Certifying the spin gap of a C₁₂H₁₀ hydrocarbon with one square and one hexagon in the Pariser–Parr–Pople model

The molecule is C₁₂H₁₀, with the SMILES C=Cc1ccccc1C1=CC=C1. Its 12 carbons, numbered in that order, have one π orbital each, and the 13 bonds are 1–2–…–12, 3–8 and 9–12. The Hamiltonian is H = −t Σ hᵢⱼ + U Σ nᵢ↑nᵢ↓ + Σ Vᵢⱼ(nᵢ − 1)(nⱼ − 1), where hᵢⱼ = Σσ (c†ᵢσ cⱼσ + h.c.) hops along a bond. Here t = 2.4 eV and U = 11.26 eV. The geometry is idealized as flat, with bonds of 1.4 Å, regular rings, radial bonds from the rings and 120° angles in the chains; 1–2–3–8 and 3–8–9–10 are trans. The last sum has each pair of atoms once. At r Å apart, Vᵢⱼ is Ohno's form U/√(1 + (Ur/14.4)²) rounded to 0.01 eV, which at the shortest distances gives 7.59 eV at 1.40 Å, 6.11 eV at 1.98 Å and 5.25 eV at 2.425 Å.

For 12 π electrons in this finite lattice model, E(S) is the lowest energy with total spin S. Which spin lies lowest, and by how much?

Bounds are rounded outwards (lower ones down, upper ones up). Gaps and ratios come from the rounded numbers.

The Hückel levels are ±5.680, ±4.647, ±3.394, ±2.581, ±1.687 and 0 (twice) eV, so 12 free electrons leave an open shell, with two in the two orbitals at 0 eV. That level is spanned by |1⟩ − |3⟩ + |5⟩ − |7⟩ + 2|9⟩ − 2|11⟩ and |10⟩ − |12⟩, which share no atom. Atoms 1, 3, 5, 7, 9 and 11 form one sublattice, against six in the other, so Ovchinnikov's rule suggests S = 0. The table has the first four of the seven possible spins.

S | multiplets | free electrons | E(S) ≤ (Lanczos vector)
0 | 226,512 | −35.98 | −26.257
1 | 382,239 | −35.98 | −25.950
2 | 196,625 | −32.60 | −23.247
3 | 44,044 | −27.44 | −19.324

The trial states suggest Δ = E(1) − E(0) ≈ 0.307 eV, but a positive lower bound on Δ needs a lower bound on E(1) above −26.257 eV. We minimize ⟨H⟩ over moments for which ⟨A†B⟩ is a positive semidefinite matrix, and verify the dual solution in interval arithmetic. The sector enters as ⟨A†Z⟩ = 0 for Z = Σnᵢ − 12 and the total Sᶻ − S and S⁺, which annihilate a multiplet's top state. Moments are averaged over particle–hole conjugation. Rung 0 draws A and B from 1, cᵢσ, nᵢ, nᵢ↑nᵢ↓, cᵢ↑cᵢ↓ and the spins Sᵢ, and each later rung adds a family, all together with adjoints, spin-rotated images and i ↔ j.

rung | added | moments | seconds | E(0) ≥ | E(1) ≥ | Δ ≥ | Δ ≤
0 | – | 312 and 552 | 0.5 | −35.978 | −35.978 | −9.721 | 10.028
1 | nᵢ↓cᵢ↑ on the 12 atoms | 408 and 750 | 0.7 | −31.541 | −31.112 | −4.855 | 5.591
2 | c†ᵢσ cⱼσ′ and cᵢσ cⱼσ′ on the 13 bonds | 949 and 2008 | 7.7 | −28.477 | −27.552 | −1.295 | 2.527
3 | Sᶻᵢcⱼ↑ + S⁻ᵢcⱼ↓ on the 13 bonds | 1331 and 2772 | 15 | −27.568 | −27.133 | −0.876 | 1.618
4 | nᵢcⱼ↑ on the 13 bonds | 1957 and 4039 | 45 | −27.149 | −26.729 | −0.472 | 1.199

No rung proves Δ > 0: the last leaves 0.779 eV between the bounds on E(1), which is 2.5 times the expected gap. The differences of each rung's two lower bounds, 0.429, 0.925, 0.435 and 0.420 eV from rung 1 on, are only estimates. At rung 2, a rotation-invariant mixture with only ⟨S²⟩ ≥ 2 has 949 moments and gives E(1) ≥ −28.355 eV, a loss of 0.803 eV. Keeping Sᶻ = 1 but dropping the condition on S⁺ gives −27.556 eV, a loss of 0.004 eV.

Some uncertified moments at rung 4, beside the trial states', are:

moment | S = 0, optimum | S = 0, trial | S = 1, optimum | S = 1, trial
⟨Sᶻ₁⟩ | 0.000 | 0.000 | 0.067 | 0.040
⟨Sᶻ₂⟩ | 0.000 | 0.000 | −0.009 | −0.018
⟨Sᶻ₃⟩ | 0.000 | 0.000 | 0.053 | 0.052
⟨Sᶻ₄⟩ | 0.000 | 0.000 | 0.004 | −0.023
⟨Sᶻ₅⟩ | 0.000 | 0.000 | 0.048 | 0.048
⟨Sᶻ₆⟩ | 0.000 | 0.000 | 0.004 | −0.023
⟨Sᶻ₇⟩ | 0.000 | 0.000 | 0.052 | 0.055
⟨Sᶻ₈⟩ | 0.000 | 0.000 | −0.006 | −0.038
⟨h₁₂⟩ | 1.647 | 1.736 | 1.629 | 1.730
⟨h₂₃⟩ | 0.827 | 0.705 | 0.836 | 0.713
⟨h₃₄⟩ | 1.198 | 1.216 | 1.181 | 1.216
⟨h₃₈⟩ | 1.036 | 1.087 | 1.021 | 1.071
⟨h₄₅⟩ | 1.285 | 1.285 | 1.276 | 1.285
⟨h₅₆⟩ | 1.211 | 1.246 | 1.195 | 1.238
⟨h₆₇⟩ | 1.314 | 1.306 | 1.298 | 1.313
⟨h₇₈⟩ | 1.131 | 1.168 | 1.129 | 1.150
electrons per orbital at −2.581 | 1.935 | 1.919 | 1.916 | 1.925
electrons per orbital at −1.687 | 1.881 | 1.896 | 1.845 | 1.898
electrons per orbital at 0.000 | 1.000 | 1.000 | 1.000 | 1.000
electrons per orbital at 1.687 | 0.119 | 0.104 | 0.155 | 0.102

For the plain Hubbard model on the same graph, in units of t, the first rungs give these lower bounds on Δ.

model | E(0) ≤ | E(1) ≤ | difference | rung 1 | rung 2
Hubbard, U = 1t | −12.409 | −12.373 | 0.036 | −0.127 | −0.123
Hubbard, U = 2t | −10.273 | −10.158 | 0.115 | −0.391 | −0.372
Hubbard, U = 4t | −7.190 | −6.941 | 0.249 | −0.823 | −0.777